Three strictly correlated electrons in a nanocrystal of 14 cubes

In continuous space, the density ρ is constant on unit cubes, listed with their lowest corners: A (2,0,0) 0.3, B (3,0,0) 0.4, C (2,1,0) 0.25, D (1,2,0) 0.2, E (2,0,1) 0.3, F (0,1,1) 0.15, G (1,1,1) 0.2, H (2,1,1) 0.25, J (1,2,1) 0.15, K (1,1,2) 0.15, L (2,1,2) 0.2, M (2,1,3) 0.2, P (1,1,4) 0.1, Q (2,1,4) 0.15. Pairs at distance d repel with w = 1/d. V is the least mean repulsion of any plan, a joint distribution of the 3 positions with density ρ.

Bounds on V are rounded outwards (lower ones down, upper ones up). Gaps come from the printed numbers.

With ∫rρ = (6.8, 3.85, 4.85) and ∫r²ρ = 36.300, the mean d² of a pair is at most (36.300 − 84.585/3) = 8.105, which would need a fixed centre of mass. As w is falling and convex in d², V ≥ 1.053.

A plan on cell centres becomes a continuous one, with the same distances, when all particles slide together across their cells. This one gives V ≤ 1.328:
probability | cells | d² | repulsion, rounded
0.2 | ADL | 5, 5, 6 | 0.4472 + 0.4472 + 0.4082 = 1.3026
0.05 | AHP | 2, 18, 10 | 0.7071 + 0.2357 + 0.3162 = 1.2590
0.05 | AJM | 6, 10, 6 | 0.4082 + 0.3162 + 0.4082 = 1.1326
0.15 | BFH | 11, 3, 4 | 0.3015 + 0.5774 + 0.5000 = 1.3789
0.15 | BGM | 6, 11, 5 | 0.4082 + 0.3015 + 0.4472 = 1.1569
0.05 | BGQ | 6, 18, 10 | 0.4082 + 0.2357 + 0.3162 = 0.9601
0.05 | BHP | 3, 21, 10 | 0.5774 + 0.2182 + 0.3162 = 1.1118
0.05 | CEJ | 2, 3, 5 | 0.7071 + 0.5774 + 0.4472 = 1.7317
0.15 | CEK | 2, 5, 3 | 0.7071 + 0.4472 + 0.5774 = 1.7317
0.05 | CEQ | 2, 16, 10 | 0.7071 + 0.2500 + 0.3162 = 1.2733
0.05 | EJQ | 5, 10, 11 | 0.4472 + 0.3162 + 0.3015 = 1.0649

For a lower bound, take any plan and round each coordinate up or down at random, independently and without bias, to a mesh of spacing h. That adds a variance of h²/6 on average, so if w″ ≤ κ the repulsion rises by at most κh²/6 for each pair and axis, or 3κh²/2 in all. Lowering 1/d to (3c² − d²)/(2c³) for d < c makes κ = 2/c³. Whatever the plan, each cell's weight goes equally to its corners, giving node occupations m. So for any potential u on the nodes, the rounded plan costs at least the mesh bound, Σmu + min(repulsion − Σu), minimized over all their configurations. For h = 1 and c = 2.7, with an optimal u rounded:
y = 0, z = 0, x = 2, 3, 4: m = 0.0375, 0.0875, 0.05; u = 0.301, 0.271, 0.16
y = 1, z = 0, x = 2, 3, 4: m = 0.06875, 0.11875, 0.05; u = 0.392, 0.355, 0.225
y = 2, z = 0, x = 1, 2, 3: m = 0.025, 0.05625, 0.03125; u = 0.255, 0.344, 0.309
y = 3, z = 0, x = 1, 2: m = 0.025, 0.025; u = 0.164, 0.225
y = 0, z = 1, x = 2, 3, 4: m = 0.075, 0.125, 0.05; u = 0.401, 0.37, 0.251
y = 1, z = 1, x = 0, 1, 2, 3, 4: m = 0.01875, 0.04375, 0.1625, 0.1875, 0.05; u = 0.22, 0.391, 0.492, 0.466, 0.321
y = 2, z = 1, x = 0, 1, 2, 3: m = 0.01875, 0.0875, 0.13125, 0.0625; u = 0.199, 0.366, 0.463, 0.431
y = 3, z = 1, x = 1, 2: m = 0.04375, 0.04375; u = 0.245, 0.304
y = 0, z = 2, x = 2, 3: m = 0.0375, 0.0375; u = 0.389, 0.356
y = 1, z = 2, x = 0, 1, 2, 3: m = 0.01875, 0.0625, 0.1375, 0.09375; u = 0.215, 0.393, 0.505, 0.456
y = 2, z = 2, x = 0, 1, 2, 3: m = 0.01875, 0.08125, 0.11875, 0.05625; u = 0.199, 0.369, 0.46, 0.424
y = 3, z = 2, x = 1, 2: m = 0.01875, 0.01875; u = 0.237, 0.299
y = 1, z = 3, x = 1, 2, 3: m = 0.01875, 0.06875, 0.05; u = 0.28, 0.354, 0.319
y = 2, z = 3, x = 1, 2, 3: m = 0.01875, 0.06875, 0.05; u = 0.256, 0.329, 0.298
y = 1, z = 4, x = 1, 2, 3: m = 0.0125, 0.05625, 0.04375; u = 0.128, 0.182, 0.166
y = 2, z = 4, x = 1, 2, 3: m = 0.0125, 0.05625, 0.04375; u = 0.115, 0.164, 0.146
y = 1, z = 5, x = 1, 2, 3: m = 0.0125, 0.03125, 0.01875; u = 0.009, 0.034, 0.027
y = 2, z = 5, x = 1, 2, 3: m = 0.0125, 0.03125, 0.01875; u = 0, 0.024, 0.017
Rounded down, Σmu is 1.0271 and the minimum is 0.0255, with particles at (2, 1, 0), (3, 1, 1) and (1, 2, 3).

Finer meshes, with upper bounds from sliding plans across cells of side h (the best of which stands for V in gap/V), give
h | nodes | c | mesh bound | 3κh²/2, rounded up | V ≥ | V ≤ | gap/V | time
1 | 55 | 2.7 | 1.052 | 0.153 | 0.899 | 1.328 | 35% | 0.05 s
1/2 | 247 | 2.3 | 1.144 | 0.062 | 1.082 | 1.230 | 12% | 2 s

Averages over the finest plan (uncertified):
one electron in | the others' centre | nearest neighbour
A, around (2.5, 0.5, 0.5) | (2.0, 1.7, 2.2) | 2.0
B, around (3.5, 0.5, 0.5) | (1.9, 1.6, 2.0) | 2.1
C, around (2.5, 1.5, 0.5) | (2.2, 1.1, 2.1) | 1.8
D, around (1.5, 2.5, 0.5) | (2.5, 1.0, 1.9) | 2.3
E, around (2.5, 0.5, 1.5) | (2.2, 1.8, 1.6) | 2.0
F, around (0.5, 1.5, 1.5) | (2.8, 1.1, 1.5) | 2.2
G, around (1.5, 1.5, 1.5) | (2.8, 1.1, 2.2) | 2.1
H, around (2.5, 1.5, 1.5) | (2.1, 1.1, 1.7) | 1.9
J, around (1.5, 2.5, 1.5) | (2.7, 0.7, 1.3) | 2.2
K, around (1.5, 1.5, 2.5) | (2.7, 1.0, 0.8) | 2.1
L, around (2.5, 1.5, 2.5) | (2.0, 1.3, 0.8) | 2.1
M, around (2.5, 1.5, 3.5) | (2.3, 1.3, 0.9) | 2.5
P, around (1.5, 1.5, 4.5) | (2.4, 1.1, 1.0) | 3.2
Q, around (2.5, 1.5, 4.5) | (2.2, 1.2, 1.1) | 3.1